Temple and Schur bounds for Mn₄ as an open chain of 4

Sites 1, 4 are Mn⁴⁺ (s = 3/2); sites 2, 3 are Mn³⁺ (s = 2). H = Σ J Sᵢ·Sⱼ over 3 bonds (model values, cm⁻¹):
J = 20 on 3–4
J = 16 on 1–2
J = −5 on 2–3
Bound E(S), the lowest energy of total spin S, and find the ground state's spin.

Bounds are rounded outwards (lower ones down, upper ones up), and the terms of Schur's sum are rounded up. Errors and differences come from the printed numbers.

With S(…) summing spins, H is H₀ = 16 S₁·S₂ + 20 S₃·S₄ plus V = −5 S₂·S₃. If S(1,2) and S(3,4) have spins a and b, H₀ has Kambe's levels ε = 8 a(a+1) + 10 b(b+1) − 175.5. Also −5 S₂·S₃ ≥ −5×2×2 = −20.

By Weyl, a sector's nth level is at least its nth ε − 20; ρ is this bound for n = 2. Its first Kambe state has ⟨H⟩ = η ≥ E, where each bond of V adds J × projection factors × the dot product of the groups it joins. V's squared elements w to other states follow from 6j symbols, and only nonzero ones are listed. Temple gives E ≥ η − Σw/(ρ − η) if η < ρ. The Schur complement gives E ≥ L if L < ρ and Σ w/(ε − 20 − L) ≤ η − L.

S = 1, 10 multiplets: (a, b) = (1/2, 1/2) at ε = −162, (3/2, 1/2) at −138, (1/2, 3/2) at −132, (3/2, 3/2) at −108, …
  η = −162 − 5×2×2×(1/4) = −167, and ρ = −158.
  To (3/2, 1/2) at −138: w = 5²×4 = 100
  To (1/2, 3/2) at −132: w = 5²×4 = 100
  To (3/2, 3/2) at −108: w = 5²×5/2 = 62.5
  Temple: E ≥ −167 − 262.5/9 ≥ −196.17, worse than Weyl's −182.
  Schur: L = −177.38 works, as 100/19.38 + 100/25.38 + 62.5/49.38 ≤ 5.16 + 3.941 + 1.266 = 10.367 ≤ 10.38.

S = 0, 4 multiplets: (a, b) = (1/2, 1/2) at ε = −162, (3/2, 3/2) at −108, (5/2, 5/2) at −18, (7/2, 7/2) at 108.
  η = −162 − 5×2×2×(−3/4) = −147, and ρ = −128.
  To (3/2, 3/2) at −108: w = 5²×9/2 = 112.5
  Temple: E ≥ −147 − 112.5/19 ≥ −152.93.
  Schur: L = −151.74 works, as 112.5/23.74 ≤ 4.739 ≤ 4.74.

S = 2, 13 multiplets: (a, b) = (3/2, 1/2) at ε = −138, (1/2, 3/2) at −132, (3/2, 3/2) at −108, (5/2, 1/2) at −98, …
  η = −138 − 5×(4/5)×2×(3/4) = −144, and ρ = −152.
  To (1/2, 3/2) at −132: w = 5²×9/4 = 56.25
  To (3/2, 3/2) at −108: w = 5²×72/25 = 72
  To (5/2, 1/2) at −98: w = 5²×84/25 = 84
  To (5/2, 3/2) at −68: w = 5²×147/100 = 36.75
  Temple fails, as η ≥ ρ.
  Schur: L = −158.16 works, as 56.25/6.16 + 72/30.16 + 84/40.16 + 36.75/70.16 ≤ 9.132 + 2.388 + 2.092 + 0.524 = 14.136 ≤ 14.16. Weyl's −158 is better.

Diagonalization certifies −172.6442 ≤ E(1) ≤ −172.6441. Errors from that upper end, relative to η − E ≈ −167 + 172.6441 = 5.6441, with Schur and Ritz keeping the lowest Kambe states exactly:
  Weyl: ≥ −182 (166%)
  Temple: ≥ −196.17 (417%)
  1 state: ≥ −177.38 (84%), ≤ −167 (100%)
  2 states: ≥ −174.92 (40%), ≤ −169.41 (57%)
  3 states: ≥ −173.50 (15%), ≤ −171.13 (27%)
  5 states: ≥ −172.661 (0.30%), ≤ −172.591 (0.94%)
  9 states: ≥ −172.6442 (<0.01%), ≤ −172.6441 (<0.01%)
Second-order perturbation theory, −167 − 100/24 − 100/30 − 62.5/54 ≈ −175.66, is too low by 53% of η − E.

For other spins Weyl gives E(3) ≥ −128 from (3/2, 3/2), E(4) ≥ −88 from (5/2, 3/2), E(5) ≥ −38 from (5/2, 5/2), and no less for the rest. So S = 1 is lowest, by between −158 + 172.6441 = 14.6441 and −147 + 172.6442 = 25.6442 cm⁻¹.